Lower bounds from spin-reflection positivity for an acyclic C₁₂H₁₄ non-Kekulé diradical in the Pariser–Parr–Pople model

The molecule is C₁₂H₁₄, with the SMILES [CH2]C(=C)C(C([CH2])=C)=C(C=C)C=C. Its 12 carbons, numbered in that order, have one π orbital each, and the 11 bonds are 1–2–3, 4–5–6, 8–9–10, 11–12, 2–4, 4–8, 5–7 and 8–11. The Hamiltonian is H = −t Σ hᵢⱼ + U Σ nᵢ↑nᵢ↓ + Σ Vᵢⱼ(nᵢ − 1)(nⱼ − 1), where hᵢⱼ = Σσ (c†ᵢσ cⱼσ + h.c.) hops along a bond. Here t = 2.4 eV and U = 8 eV. The geometry is idealized as flat, with bonds of 1.4 Å and 120° angles; 1–2–4–5, 2–4–5–7, 2–4–8–9, 4–8–9–10 and 4–8–11–12 are trans. The last sum has each pair of atoms once. At r Å apart, Vᵢⱼ is the screened form U/(2√(1 + 0.6117r²)) rounded to 0.01 eV, which at the shortest distances gives 2.70 eV at 1.40 Å, 1.87 eV at 2.42 Å and 1.66 eV at 2.80 Å.

E(M) is the lowest energy of this finite lattice model with 12 π electrons and Sᶻ = M, that is, with total spin at least M. We certify these energies and the spin gap.

Bounds are rounded outwards (lower ones down, upper ones up), unless marked ≈. Differences and percentages come from the printed numbers, and errors marked < are rounded up.

Atoms 1, 3, 4, 6, 7, 9 and 11 form one sublattice, against five in the other, and we start from half the difference, M = 1. Exchange particles and holes for the down spins, with a sign on one sublattice. A state becomes a 792×792 matrix W, indexed by the occupations a of seven up electrons and b of seven down holes. H acts as L(W) = TW + WT + D∘W, where T is the spinless hopping, ∘ multiplies entries, and D(a, b) = ½Σᵢⱼ Vᵢⱼ(aᵢ − bᵢ)(aⱼ − bⱼ) with Vᵢᵢ = 8 eV. Moving one electron from atom 1 to 2 costs D = 8 − 2.7 = 5.3 eV. The matrix V has no eigenvalue below 4.60 eV, so the cross term −a·Vb is minus a Gram matrix.

Replacing a Hermitian W by |W| can't raise that term and changes no other, so some lowest state has W₀ ⪰ 0 (Lieb). If W ≻ 0 and L(W) ⪰ eW, then E(1) tr(W₀W) = tr(W₀L(W)) ≥ e tr(W₀W). This matrix form of Barta's bound needs only 792×792 factorizations for 627,264 amplitudes. The Hückel levels are ±5.461, ±3.928, ±3.394, ±2.400, ±0.911 and 0 (twice) eV. W = 1 has L(W) = 2T, so the lowest seven give e ≈ 2×(−16.094) = −32.188 eV. The best determinant found gives −18.45447 eV and a converged Lanczos vector −20.27023 eV. Errors below are measured from the latter, as shares of the correlation energy between the two, 1.81576 eV.

The matrix exp(−βT) is a projected spin-density-wave state, and multiplying its entries by exp(−gD), a Jastrow factor, keeps it positive (β and g are in 1/eV). With tr W² = 1 and δ = 10⁻⁷ added to the diagonal, the largest e and the Rayleigh quotient bracket E(1) (a dash is below −100):

β | g = 0 | g = 0.02 | g = 0.05 | g = 0.07 | g = 0.1
0.2 | [−22.9, −16.2] | [−23.3, −15.6] | [−24.1, −14.5] | [−24.6, −13.6] | [−25.4, −12.3]
0.4 | [–, −18.5] | [−55, −18.8] | [−21.7, −18.7] | [−21.8, −18.4] | [−22.6, −17.5]
0.5 | [–, −18.4] | [−85, −18.9] | [−26.5, −19.30] | [−21.4, −19.1] | [−22.0, −18.5]
1 | [–, −17.6] | [–, −18.6] | [−51, −19.53] | [−36, −19.82] | [−28.4, −19.78]
2 | [–, −17.2] | [–, −18.2] | [−76, −19.34] | [−61, −19.74] | [−61, −19.84]
5 | [–, −17.0] | [–, −18.0] | [–, −19.2] | [–, −19.62] | [–, −19.76]

The best lower bound here, at β = 0.5 and g = 0.07, errs by 62%, and the best upper bound, at β = 2 and g = 0.1, by 24%. The latter state's own lower bound is worse than that of W = 1. Lanczos vectors grown from W = 1 needn't be positive, so δ is tuned for their lower bounds.

steps | least eigenvalue of W | δ | E(1) ≥ | error | E(1) ≤ | error
4 | −0.03 | 0.1 | −25.62 | 295% | −16.422 | 212%
8 | −0.009 | 0.1 | −22.57 | 127% | −19.584 | 38%
12 | −0.01 | 0.3 | −26.48 | 342% | −20.083 | 10%
16 | −0.01 | 0.3 | −27.32 | 388% | −20.232 | 2.1%
24 | −2×10⁻⁴ | 0.003 | −23.87 | 198% | −20.2691 | 0.062%
32 | −2×10⁻⁵ | 10⁻⁴ | −22.36 | 115% | −20.27023 | <0.0006%

After 92 Lanczos steps, W's eigenvalues begin 0.851, 0.262, 0.198, 0.186 and 0.182, and five of the 792 are below 10⁻⁷. With δ = 10⁻¹⁰ it proves −20.27024 ≤ E(1) ≤ −20.27023 eV, in 5.6 s. Other sectors go the same way.

M | size of W | free electrons | E(M) ≥ | E(M) ≤ | E(M) − E(M − 1)
0 | 924 | −32.188 | −20.2703 | −20.2702 | –
1 | 792 | −32.188 | −20.2703 | −20.2702 | [−0.0001, 0.0001]
2 | 495 | −30.366 | −19.2633 | −19.2632 | [1.0069, 1.0071]
3 | 220 | −25.566 | −16.3434 | −16.3433 | [2.9198, 2.9200]
4 | 66 | −18.778 | −11.8199 | −11.8198 | [4.5234, 4.5236]
5 | 12 | −10.922 | −6.8777 | −6.8776 | [4.9421, 4.9423]
6 | 1 | 0.000 | 0.0000 | 0.0000 | [6.8776, 6.8777]

So E(1) belongs to a triplet, no state lies more than 0.0001 eV below it, and the lowest state of higher spin is 1.0069 to 1.0071 eV above it, against 1.822 eV for free electrons.